A four-state model of the electric field gradient at Cl in BCl, bounded by hand

BCl has a bond of 1.72 Å, with z pointing from B to Cl. Take the Coulomb Hamiltonian Ĥ of 8 electrons (14 more are frozen) in 7 orbitals: 6σ² 2π⁴ 7σ² of Hartree–Fock (RHF) in cc-pVTZ, and the span of their 3 most occupied MP2 natural virtuals. A is the electric field gradient at Cl, Σq(3z² − r²)/r⁵ over all other charges q, about that nucleus (in a.u.).

Keep only the RHF determinant Φ and the normalized parts 2π² → 3π² of ĤΦ, 2π → 3π of AΦ and 6σ 2π → 3π 8σ of ĤΦ. In that order, rounding defines a finite model. With rows separated by semicolons, the energy above Φ's, in 0.01 Eh, is
H = [0, 13, 0, 17; 13, 116, −14, 16; 0, −14, 57, −6; 17, 16, −6, 140],
and A = 0.982 + 0.1B, with
B = [0, 0, 27, 0; 0, −33, 33, 0; 27, 33, −16, −37; 0, 0, −37, −4].
Enclose ⟨B⟩ in the lowest eigenvector ψ of H, whose eigenvalue is E₀. Bounds are rounded outwards.

The bounds on s² and 2sΔ, and the second proof's energy U, are rounded up before they are used. Widths and the percentage come from the printed numbers.

Without its first row and column, H has Gershgorin discs that start at 116 − 14 − 16 = 86, 57 − 14 − 6 = 37 and 140 − 16 − 6 = 118. By interlacing, its second eigenvalue is at least β = 37. The discs of B give −113 ≤ B ≤ 81. A trial vector with mean energy U and variance σ² is within an angle of ψ whose sine s obeys s² ≤ σ²/(σ² + (β − U)²). If B has mean b and variance Δ² in it, splitting ψ along and across it gives b − 2sΔ − s²(b + 113) ≤ ⟨B⟩ ≤ b + 2sΔ + s²(81 − b).

Φ itself has U = b = 0, σ² = 13² + 17² = 458 and Δ² = 27² = 729. So s² ≤ 458/(458 + 37²) ≈ 0.251, 2sΔ ≤ 27.1, and ⟨B⟩ lies in [−56, 48].

First-order perturbation theory gives (1, −13/116, 0/57, −17/140), and 20 times that rounds to v = (20, −2, 0, −2). Then v·v = 408, Hv = (−60, −4, 40, 28) and Bv = (0, 66, 548, 8), so U = −1248/408 ≈ −3.05882, σ² = 6000/408 − U² ≈ 5.3495, b = −148/408 ≈ −0.363 and Δ² = 304724/408 − b² ≈ 746.7. So s² ≤ 5.3495/(5.3495 + 40.059²) ≈ 0.00333, 2sΔ ≤ 3.16, and ⟨B⟩ lies in [−3.9, 3.1].

Correcting each entry but the first by its residual over H_ii − U gives (20, −2 + 10.1/119.1, −40/60.1, −2 − 21.9/143.1), and 5 times that rounds to v = (100, −10, −3, −11). Then v·v = 10230, Hv = (−317, 6, 35, 18) and Bv = (−81, 231, 2825, 155), so U = −32063/10230 ≈ −3.134213, σ² = 102074/10230 − U² ≈ 0.15462, b = −20590/10230 ≈ −2.013 and Δ² = 8064572/10230 − b² ≈ 784.3. So s² ≤ 0.15462/(0.15462 + 40.134²) ≈ 9.60×10⁻⁵, 2sΔ ≤ 0.549, and ⟨B⟩ lies in [−2.6, −1.4].

A second proof needs no gap. If H + λB − L is positive, its mean in ψ gives λ⟨B⟩ ≥ L − E₀ ≥ L − U, with U = −3.1342 from the last v. Each L is just under the lowest eigenvalue of H + λB, found numerically, at the best of 12 round λ of each sign. For λ = 0.01 and L = −3.1593 that matrix is [3.1593, 13, 0.27, 17; 13, 118.8293, −13.67, 16; 0.27, −13.67, 59.9993, −6.37; 17, 16, −6.37, 143.1193]. Eliminating from the last row up, exactly but shown rounded, leaves [1.14001, 11.09949, 1.02664; 11.09949, 117.04058, −12.95787; 1.02664, −12.95787, 59.71578], then [1.12236, 11.32226; 11.32226, 114.22882], and finally 1.12236 − 11.32226²/114.22882 ≈ 0.0001. All pivots are positive, so ⟨B⟩ ≥ (−3.1593 + 3.1342)/0.01 = −2.51.

For λ = −0.01 and L = −3.115 that matrix is [3.115, 13, −0.27, 17; 13, 119.445, −14.33, 16; −0.27, −14.33, 60.275, −5.63; 17, 16, −5.63, 143.155]. Eliminating from the last row up, exactly but shown rounded, leaves [1.09621, 11.09996, 0.39858; 11.09996, 117.65673, −13.70075; 0.39858, −13.70075, 60.05358], then [1.09356, 11.19089; 11.19089, 114.53101], and finally 1.09356 − 11.19089²/114.53101 ≈ 9×10⁻⁵. All pivots are positive, so ⟨B⟩ ≤ (−3.115 + 3.1342)/(−0.01) = −1.92.

The second proof's interval is 2.0 times narrower than the first proof's best. Together they put ⟨B⟩ in [−2.51, −1.92], and this model's ⟨A⟩ in [0.731, 0.79] a.u. Diagonalization (uncertified) gives E₀ = −3.1357, a second eigenvalue of 54.0 against β = 37, and ⟨B⟩ = −2.214, of whose size the width is 27%. With all ¹A₁ states of these orbitals, ⟨A⟩ would be 0.79; the bounds cover neither the truncation nor the rounding.